Li₄¹¹⁺ as a tall trigonal pyramid: a lower bound from the local energy of a combination of Slater functions

An electron moves around these fixed nuclei, with positions (x, y, z) in bohr:
  1: charge 3 at (0, 0, 1.05)
  2: charge 3 at (0.65, 0, −0.35)
  3: charge 3 at (−0.32, 0.56, −0.35)
  4: charge 3 at (−0.32, −0.56, −0.35)
E is the ground-state energy. In atomic units, without the constant repulsion between the nuclei, H = −∇²/2 + V, where V is the sum over the nuclei of −(charge)/(distance from the nucleus). Write Δ for ∇².
A variational calculation with many Gaussians gives E ≈ −13.16 (computed). The task is to prove a lower bound without a basis set.

Terms that are alike share a coefficient, and are written as sums:
  Σ is over all the nuclei
  Σ_A is over nucleus 1
  Σ_B is over nuclei 2, 3 and 4
  Σ_K is over the pairs (2, 3), (2, 4) and (3, 4), 1.1 apart
  Σ_L is over the pairs (1, 2), (1, 3) and (1, 4), 1.5 apart
  Σ_T is over the triple (2, 3, 4)
  Σ_U is over the triples (1, 2, 3), (1, 2, 4) and (1, 3, 4)
Inside a sum, a, b and d are the electron's distances from the first, second and third nucleus. So |∇a| = 1 and Δa = 2/a, and c = ∇a·∇b is the cosine of the angle between the directions to the two nuclei. Also r² = x² + y² + z².

For a positive function P, which may have cusps but no kink across a surface, the local energy of φ = P is
  W = Hφ/φ = V − ΔP/(2P).
For any state ψ, integration by parts gives ⟨ψ|H − W|ψ⟩ = ∫|∇ψ − ψ∇φ/φ|²/2 ≥ 0, so E ≥ inf W (Barta's inequality). If P is a linear combination of fixed functions, W ≥ a given bound is one linear constraint on the coefficients for each point, so the best bound comes from linear programs, and needs no integrals. Only a few constraints are active. Adding a multiple of f to P changes W at the rate ((V − W)f − Δf/2)/P. The sum of these rates, weighted by the active constraints' Lagrange multipliers, is the rate at which the best bound starts to change, so it gives the coefficient's sign. The exception is an f that outgrows P far away, as a negative coefficient would then make P negative. Limits are for ε → 0⁺. Where W diverges, the constraint is that its leading coefficient is not negative, and the rates are those of that coefficient. The rates use the printed coefficients. Multipliers and optimized values are only computed. The multipliers add up to 1, apart from those where W diverges, and negligible ones are left out. “Proved” means that P > 0 and W ≥ the bound were verified for all configurations by interval arithmetic on boxes, with 1/r as a coordinate far away, and with each pole bounded through its coefficient. Proved bounds are rounded down, and the gaps and their percentages come from the bounds and E as printed.

Far away, W tends to −k²/2 if P falls off as exp(−kr), so the bound can only approach E if k ≤ √(−2E) ≈ 5.13. Start with equal orbitals on all the nuclei, P = Σ(exp(−4.8a)). At a nucleus, W has a pole with coefficient 4.8/P minus the charge. For one nucleus of each kind:
  nucleus 1: P ≈ 1.002, coefficient 1.790
  nucleus 2: P ≈ 1.010, coefficient 1.752
No pole is negative, and E ≥ −20.4 is proved, which leaves a gap of 7.2 to the computed E. W is lowest at (0, 0, −0.19), 0.66 from nuclei 3 and 4, which is constraint (1).

Each new term comes from a scan of simple ones, with exponents and constants sized from the variational calculation. Every candidate in turn is added, with all the coefficients roughly optimized, and is set aside if that fails or makes them very large. One of the rest is picked by how close its bound comes to the computed E, with a penalty for a long formula. The other candidates shown are sampled afterwards, favouring those that gain, but leaving out any that beat it or nearly tie. Pairs of the candidates shown are tried too, though some may be skipped. A pair is kept only if it looks clearly better than those tried that include the term picked and have no tiny coefficient. The search also tries dropping a term that it added earlier. These tries are reported only when they are adopted.

Round 1. About 70 candidates are tried for a term βf, including these:
  f = Σ_A(a³ exp(−4.8a)), Δf = Σ_A((12a − 38.4a² + 23.04a³) exp(−4.8a)). It outgrows P far away, so β ≥ 0.
  f = Σ_L(exp(−3a − 3b)), Δf = Σ_L((−6/a − 6/b + 18 + 18c) exp(−3a − 3b)).
  f = Σ_L(exp(−2.4a − 2.4b)/(a + b)), Δf = Σ_L((−4.8/(a(a + b)) − 4.8/(b(a + b)) + 11.52(1 + c)/(a + b) − 2/(a(a + b)²) − 2/(b(a + b)²) + 9.6(1 + c)/(a + b)² + 4(1 + c)/(a + b)³) exp(−2.4a − 2.4b)).
  f = Σ_K((a + b)² exp(−2.4a − 2.4b)), Δf = Σ_K((4(a + b)/a − 4.8(a + b)²/a + 4(a + b)/b − 4.8(a + b)²/b + 4(1 + c) − 19.2(1 + c)(a + b) + 11.52(1 + c)(a + b)²) exp(−2.4a − 2.4b)). It outgrows P far away, so β ≥ 0.
  f = Σ_L(a² exp(−4.8b)), Δf = Σ_L((6 − 9.6a²/b + 23.04a² − 19.2ac) exp(−4.8b)). It outgrows P far away, so β ≥ 0.
  f = Σ_U(exp(−1.6a − 1.6b − 1.6d)).
With all the coefficients optimized again:
  f | rate at (1) | best β | bound
  Σ_A(a³ exp(−4.8a)) | 0.18 | 17 | −19.3
  Σ_L(exp(−3a − 3b)) | 0.35 | 10 | −19.9
  Σ_L(exp(−2.4a − 2.4b)/(a + b)) | 0.57 | 10 | −19.7
  Σ_K((a + b)² exp(−2.4a − 2.4b)) | 13 | 1.5 | −15.9
  Σ_L(a² exp(−4.8b)) | −5.6 | no gain (meaning under about 1% of what is left to gain)
  Σ_U(exp(−1.6a − 1.6b − 1.6d)) | 3.5 | 23 | −15.7
Keep Σ_U(exp(−1.6a − 1.6b − 1.6d)), so that P = Σ(exp(−4.8a)) + β Σ_U(exp(−1.6a − 1.6b − 1.6d)).
With β = 20, E ≥ −15.8 is proved, which leaves a gap of 2.6.
At the optimum, the active constraint is:
  (1) (0.46, 0, −0.79), 0.48 from nucleus 2: multiplier 1

Round 2. About 70 candidates are tried for a term γf, including these:
  f = Σ_T((a + b + d) exp(−1.6a − 1.6b − 1.6d)). It outgrows P far away, so γ ≥ 0.
  f = Σ_L(a exp(−4.8b)), Δf = Σ_L((2/a − 9.6a/b + 23.04a − 9.6c) exp(−4.8b)). It outgrows P far away, so γ ≥ 0.
  f = Σ_T(abd exp(−1.6a − 1.6b − 1.6d)). It outgrows P far away, so γ ≥ 0.
  f = Σ_B(exp(−4.8a)/(2 + a)), Δf = Σ_B((−9.6/(a(2 + a)) + 23.04/(2 + a) − 2/(a(2 + a)²) + 9.6/(2 + a)² + 2/(2 + a)³) exp(−4.8a)).
With all the coefficients optimized again:
  f | rate at (1) | best γ | bound
  Σ_T((a + b + d) exp(−1.6a − 1.6b − 1.6d)) | 0.56 | 4.7 | −14.10
  Σ_L(a exp(−4.8b)) | 1.2 | 0.69 | −15.46
  Σ_T(abd exp(−1.6a − 1.6b − 1.6d)) | 0.13 | 4.7 | −15.48
  Σ_B(exp(−4.8a)/(2 + a)) | −0.15 | −0.93 | −15.52
Keep Σ_T((a + b + d) exp(−1.6a − 1.6b − 1.6d)), so that P = Σ(exp(−4.8a)) + β Σ_U(exp(−1.6a − 1.6b − 1.6d)) + γ Σ_T((a + b + d) exp(−1.6a − 1.6b − 1.6d)).
With γ = 5 and β = 5, E ≥ −14.12 is proved, which leaves a gap of 0.96.
At the optimum, the active constraints are:
  (1) (−0.51, 0.87, −0.03), 0.48 from nucleus 3: multiplier 0.88
  (2) (−0.39, 0.67, 1.11), 0.78 from nucleus 1: multiplier 0.12

Round 3. About 70 candidates are tried for a term δf, including these:
  f = Σ_L(ab exp(−3a − 3b)), Δf = Σ_L((2a/b + 2b/a − 6a(2 + c) − 6b(2 + c) + 2c + 18ab(1 + c)) exp(−3a − 3b)).
  f = Σ_A(exp(−4.8a)/(2 + a)), Δf = Σ_A((−9.6/(a(2 + a)) + 23.04/(2 + a) − 2/(a(2 + a)²) + 9.6/(2 + a)² + 2/(2 + a)³) exp(−4.8a)).
  f = Σ_A(a exp(−4.8a)), Δf = Σ_A((2/a − 19.2 + 23.04a) exp(−4.8a)).
  f = exp(−6√(0.5 + r²)), Δf = (36r²/(0.5 + r²) + 6r²/((0.5 + r²)√(0.5 + r²)) − 18/√(0.5 + r²)) exp(−6√(0.5 + r²)).
  f = Σ_L((b − a) exp(−4.8b)), Δf = Σ_L((−2/a + 2/b − 19.2 + 9.6a/b − 23.04a + 23.04b + 9.6c) exp(−4.8b)).
With all the coefficients optimized again:
  f | rates at (1), (2) | weighted sum | best δ | bound
  Σ_L(ab exp(−3a − 3b)) | 0.035, 0.19 | 0.054 | 1.3 | −14.06
  Σ_A(exp(−4.8a)/(2 + a)) | −0.0086, −0.31 | −0.045 | −1.4 | −14.09
  Σ_A(a exp(−4.8a)) | −0.021, 1.7 | 0.19 | no gain
  exp(−6√(0.5 + r²)) | −0.013, −0.011 | −0.013 | −7.3 | −14.01
  Σ_L((b − a) exp(−4.8b)) | 1.4, 0.036 | 1.2 | 0.015 | −14.09
Some of their pairs, including the one that looked best, as δf + ηg:
  f | g | best δ, η | bound
  Σ_A(a exp(−4.8a)) | Σ_L((b − a) exp(−4.8b)) | 1.1, 0.16 | −13.91
  Σ_L(ab exp(−3a − 3b)) | exp(−6√(0.5 + r²)) | 2.5, −6.7 | −13.94
  Σ_A(exp(−4.8a)/(2 + a)) | Σ_L((b − a) exp(−4.8b)) | −1.5, 0.16 | −13.86
  exp(−6√(0.5 + r²)) | Σ_L((b − a) exp(−4.8b)) | −8.2, 0.058 | −13.98
Keep Σ_A(exp(−4.8a)/(2 + a)) and Σ_L((b − a) exp(−4.8b)), so that P = Σ(exp(−4.8a)) + β Σ_U(exp(−1.6a − 1.6b − 1.6d)) + γ Σ_T((a + b + d) exp(−1.6a − 1.6b − 1.6d)) + δ Σ_A(exp(−4.8a)/(2 + a)) + η Σ_L((b − a) exp(−4.8b)).
With η = 0.16, δ = −1.4, γ = 4 and β = 1.5, E ≥ −13.88 is proved, which leaves a gap of 0.72.
At the optimum, the active constraints are:
  (1) (−0.207, 0.365, −0.466), 0.25 from nucleus 3: multiplier 0.81
  (2) (−0.35, 0.61, 0.72), 0.78 from nucleus 1: multiplier 0.19
  (3) (ε, 0, 1.05), on nucleus 1: the coefficient of 1/ε in W, multiplier 0.028

Round 4. So far k = 4.8. Try other values in P = Σ(exp(−ka)) + β Σ_U(exp(−ka/3 − kb/3 − kd/3)) + γ Σ_T((a + b + d) exp(−ka/3 − kb/3 − kd/3)) + δ Σ_A(exp(−ka)/(2 + a)) + η Σ_L((b − a) exp(−kb)), with k/3 rounded up to two digits, optimizing the coefficients for each:
  k = 3.6: −14.96
  k = 4.1: −14.31
  k = 4.4: −14.04
  k = 4.8: −13.86
  k = 5.1: −14.64
So k stays at 4.8.

Round 5. About 70 candidates are tried for a term ζf, including these:
  f = Σ_L(a exp(−4.8b)).
  f = Σ_L(exp(−4.8b)/(2 + a)), Δf = Σ_L((−9.6/(b(2 + a)) + 23.04/(2 + a) − 2/(a(2 + a)²) + 9.6c/(2 + a)² + 2/(2 + a)³) exp(−4.8b)).
  f = Σ_L(exp(−4.8b)/(0.5 + a)), Δf = Σ_L((−9.6/(b(0.5 + a)) + 23.04/(0.5 + a) − 2/(a(0.5 + a)²) + 9.6c/(0.5 + a)² + 2/(0.5 + a)³) exp(−4.8b)).
  f = Σ_B(exp(−4.8a)), Δf = Σ_B((23.04 − 9.6/a) exp(−4.8a)).
With all the coefficients optimized again:
  f | rates at (1), (2), (3) | weighted sum | best ζ | bound
  Σ_L(a exp(−4.8b)) | 0.39, −0.72, −0.0053 | 0.18 | 0.57 | −13.75
  Σ_L(exp(−4.8b)/(2 + a)) | 0.0025, −0.14, −0.0074 | −0.025 | −1.9 | −13.75
  Σ_L(exp(−4.8b)/(0.5 + a)) | −0.057, −0.24, −0.014 | −0.092 | −0.81 | −13.68
  Σ_B(exp(−4.8a)) | 0.111, −0.493, −0.0175 | −0.0043 | no gain
Keep Σ_L(exp(−4.8b)/(0.5 + a)), so that P = Σ(exp(−4.8a)) + β Σ_U(exp(−1.6a − 1.6b − 1.6d)) + γ Σ_T((a + b + d) exp(−1.6a − 1.6b − 1.6d)) + δ Σ_A(exp(−4.8a)/(2 + a)) + η Σ_L((b − a) exp(−4.8b)) + ζ Σ_L(exp(−4.8b)/(0.5 + a)).
With ζ = −0.8, η = 0.247, δ = −1.5, γ = 0.94 and β = 0.83, E ≥ −13.7 is proved, which leaves a gap of 0.54.
At the optimum, the active constraints are:
  (1) (−0.1954, 0.3447, −0.4348), 0.26 from nucleus 3: multiplier 0.8
  (2) (−0.33, 0.58, 0.56), 0.83 from nucleus 1: multiplier 0.2
  (3) (0.65 + ε, 0, −0.35), on nucleus 2: the coefficient of 1/ε in W, multiplier 0.23
  (4) (ε, 0, 1.05), on nucleus 1: the coefficient of 1/ε in W, multiplier 0.041

Round 6. About 70 candidates are tried for a term κf, including these:
  f = Σ_K(exp(−2.4a − 2.4b)), Δf = Σ_K((−4.8/a − 4.8/b + 11.52(1 + c)) exp(−2.4a − 2.4b)).
  f = Σ_B(a exp(−4.8a)), Δf = Σ_B((2/a − 19.2 + 23.04a) exp(−4.8a)).
  f = Σ_K((a − b)² exp(−2.4a − 2.4b)), Δf = Σ_K((4(a − b)/a − 4.8(a − b)²/a − 4(a − b)/b − 4.8(a − b)²/b + 4(1 − c) + 11.52(1 + c)(a − b)²) exp(−2.4a − 2.4b)).
  f = Σ_K(exp(−4.8b)/(2 + a) + exp(−4.8a)/(2 + b)), Δf = Σ_K((−9.6/(a(2 + b)) + 23.04/(2 + b) − 2/(b(2 + b)²) + 9.6c/(2 + b)² + 2/(2 + b)³) exp(−4.8a) + (−9.6/(b(2 + a)) + 23.04/(2 + a) − 2/(a(2 + a)²) + 9.6c/(2 + a)² + 2/(2 + a)³) exp(−4.8b)).
With all the coefficients optimized again:
  f | best κ | bound
  Σ_K(exp(−2.4a − 2.4b)) | 0.098 | −13.58
  Σ_B(a exp(−4.8a)) | −0.055 | −13.67
  Σ_K((a − b)² exp(−2.4a − 2.4b)) | 0.51 | −13.49
  Σ_K(exp(−4.8b)/(2 + a) + exp(−4.8a)/(2 + b)) | 0.15 | −13.55
Keep Σ_K((a − b)² exp(−2.4a − 2.4b)), so that P = Σ(exp(−4.8a)) + β Σ_U(exp(−1.6a − 1.6b − 1.6d)) + γ Σ_T((a + b + d) exp(−1.6a − 1.6b − 1.6d)) + δ Σ_A(exp(−4.8a)/(2 + a)) + η Σ_L((b − a) exp(−4.8b)) + ζ Σ_L(exp(−4.8b)/(0.5 + a)) + κ Σ_K((a − b)² exp(−2.4a − 2.4b)).
With κ = 0.5, ζ = −0.86, η = 0.22, δ = −1.5, γ = 2 and β = 1.45, E ≥ −13.5 is proved, which leaves a gap of 0.34.

So far, P = Σ(exp(−4.8a)) + 1.45 Σ_U(exp(−1.6a − 1.6b − 1.6d)) + 2 Σ_T((a + b + d) exp(−1.6a − 1.6b − 1.6d)) − 1.5 Σ_A(exp(−4.8a)/(2 + a)) + 0.22 Σ_L((b − a) exp(−4.8b)) − 0.86 Σ_L(exp(−4.8b)/(0.5 + a)) + 0.5 Σ_K((a − b)² exp(−2.4a − 2.4b))
gives E ≥ −13.5. The gap is 2.6% of the binding energy, −E.

The search went further. Those steps are left out, as each gained little or was not proved, but they did lead to a better bound. The best one proved is E ≥ −13.46, which leaves a gap of 0.30, and comes from
  P = Σ(exp(−4.8a)) + 1.57 Σ_U(exp(−1.6a − 1.6b − 1.6d)) + 1.72 Σ_T((a + b + d) exp(−1.6a − 1.6b − 1.6d)) − 1.51 Σ_A(exp(−4.8a)/(2 + a)) + 0.22 Σ_L((b − a) exp(−4.8b)) − 0.88 Σ_L(exp(−4.8b)/(0.5 + a)) + 0.5 Σ_K((a − b)² exp(−2.4a − 2.4b)) − 4z exp(−6√(0.5 + r²)).